Lehmann's bounds on two ¹Σ⁺ levels of BeLiH⁶⁺ (line with spacings R and 2R, R = 1 bohr)

Two electrons move in the continuum around fixed nuclei: Be, Li and H lie on a line in that order, with spacings R and 2R, where R = 1. In atomic units Ĥ = h₁ + h₂ + 1/r₁₂, with h = −∇²/2 − 4/r_Be − 3/r_Li − 1/r_H. Energies omit the nuclear repulsion, 12/1 + 3/2 + 4/3 ≈ 14.833. The point group is C∞v, of whose rotations about the z axis only multiples of 45° are used to sort the states. In the sector ¹Σ⁺ (totally symmetric), the levels are E₀ ≤ E₁ ≤ …, with each multiplet counted once. Enclose the lowest few together.

Energy bounds are rounded outwards (lower ones and ρ down, upper ones up), and certified gaps are rounded up. The height above E₀ and its percentage come from the printed bounds.

The states of h below −2.44 are counted by the eigenvalues above 1 of its Birman–Schwinger kernel. Expanding that in 1518 Sturmians, with a bound on the rest, shows that eigenvalue number 15 is at most 0.953, so there are only 14: 6×σ + 3×π + δ. Gaussian orbitals |i⟩ approximate those, and 3×σ + 2×π more allow for correlation. Bounds on their residuals prove h ≥ Σ eᵢ|i⟩⟨i| − 2.44(1 − P), where P projects on all 21. These are the main ones used below, with their radius about the centre of charge, their mean inverse distance from each kind of centre (which shows where they sit) and their e:

orbital | √⟨r²⟩ | ⟨1/r_Be⟩ | ⟨1/r_Li⟩ | ⟨1/r_H⟩ | e
1σ | 0.797 | 3.75 | 1.21 | 0.35 | −11.508
2σ | 0.631 | 1.42 | 3.00 | 0.48 | −8.523
3σ | 1.58 | 0.97 | 0.80 | 0.42 | −4.165
4σ | 1.4 | 1.00 | 0.97 | 0.63 | −3.849
5σ | 1.7 | 0.84 | 0.96 | 0.48 | −3.505
6σ | 2.3 | 0.56 | 0.65 | 1.11 | −2.648

Without repulsion a configuration has its bare energy, the sum of its e. A state with an electron outside P is only known to lie above −11.508 − 2.44 = −13.948, a ceiling on every bound from these orbitals. Bazley's projection restores part of the repulsion: by Cauchy–Schwarz, 1/r₁₂ is at least the operator that is (Q r₁₂ Q)⁻¹ on a set Q of configurations and 0 elsewhere, so that replacement lowers every level.

Alone in Q, a configuration is lifted by 1/⟨r₁₂⟩, which is less than its true ⟨1/r₁₂⟩, while the others stay at their bare energies. The lowest few are:

sector | configuration | bare | ⟨r₁₂⟩ | bare + 1/⟨r₁₂⟩ | ⟨1/r₁₂⟩
¹Σ⁺ | (1σ)² | −11.508 − 11.508 = −23.016 | 0.6002 | −21.35 | 2.32
¹Σ⁺ | 1σ 2σ | −11.508 − 8.523 = −20.031 | 0.9085 | −18.93 | 1.54
¹Σ⁺ | (2σ)² | −8.523 − 8.523 = −17.046 | 0.7760 | −15.76 | 1.85
¹Σ⁺ | 1σ 3σ | −11.508 − 4.165 = −15.673 | 1.459 | −14.99 | 0.960
¹Σ⁺ | 1σ 4σ | −11.508 − 3.849 = −15.357 | 1.578 | −14.72 | 0.945
¹Σ⁺ | 1σ 5σ | −11.508 − 3.505 = −15.013 | 1.631 | −14.40 | 0.845
¹Σ⁺ | 1σ 6σ | −11.508 − 2.648 = −14.156 | 2.610 | −13.77 | 0.555

That projection supplies a ρ ≤ Eₙ. Take the lowest n Ritz functions ψ of K correlated Gaussians, with upper bounds λ and residuals r = (Ĥ − λ)ψ. If their matrix of (Ĥ − x)(Ĥ − ρ) has k negative eigenvalues, then at least k levels lie between x and ρ, so Eₙ₋ₖ > x. That is Lehmann's bound. Even with half its kinetic energy, h is certified to stay above −22. So with T the electrons' kinetic energy and any s > 0, Ĥ + c ≥ (T + s)/2 for c = 44 + s/2. Dividing the product by Ĥ + c gives a weighted bound, in which (ρ + c)μ takes the place of ‖r‖² when x is near λ, for a certified μ ≥ 2⟨r|(T + s)⁻¹|r⟩. For comparison, "one by one" estimates the gap from applying that to single functions from the top down, each taking as its ρ the better of the result for the level above and Bazley's bound on it.

¹Σ⁺ has 9·10/2 (σ⊗σ) + 5·6/2 (π⊗π) + 1·2/2 (δ⊗δ) = 61 configurations. With Q made from the lowest orbitals:

orbitals | size of Q | E₀ ≥ | E₁ ≥ | E₂ ≥
1 | 1 | −21.350 | −20.031 | −17.046
2 | 3 | −21.285 | −18.811 | −15.673
4 | 4 | −21.277 | −18.810 | −15.673
5 | 7 | −21.254 | −18.802 | −15.665
7 | 16 | −21.232 | −18.766 | −15.608
14 | 28 | −21.224 | −18.744 | −15.598
17 | 39 | −21.159 | −18.722 | −15.577
21 | 61 | −21.079 | −18.624 | −15.448

Take n = 2, ρ = −15.448, s = 10 and c = 49. In brackets is each Ritz value's gap to its weighted lower bound, with both rounded outwards:

K | λ₀ | λ₁ | seconds
8 | −20.786 (1.706) | −18.294 (3.595) | 0.1
16 | −20.889 (0.423) | −18.448 (1.083) | 0.3
32 | −20.912 (0.074) | −18.489 (0.186) | 0.7
64 | −20.9170 (0.0088) | −18.495 (0.024) | 2.1
128 | −20.91751 (0.00064) | −18.4966 (0.0019) | 7.3
256 | −20.917552 (0.000073) | −18.49668 (0.00022) | 26

At K = 256, the certified gaps compare with the estimates from the matrix's diagonal alone:

level | ‖r‖²/(ρ − λ) | unweighted gap | μ(ρ + c)/(ρ − λ) | weighted gap | one by one
E₀ | 1.37/5.469552 ≈ 0.25 | 0.26 | 1.16×10⁻⁵·33.552/5.469552 ≈ 7.1×10⁻⁵ | 0.000073 | 0.00015
E₁ | 1.48/3.04868 ≈ 0.49 | 0.49 | 1.93×10⁻⁵·33.552/3.04868 ≈ 0.00021 | 0.00022 | 0.00021

level | leading configurations (uncertified) | best enclosure | height above E₀
E₀ | (1σ)² 94% | [−20.917625, −20.917552] | —
E₁ | 1σ 2σ 93% | [−18.49690, −18.49668] | [2.420652, 2.420945] (±0.0061%)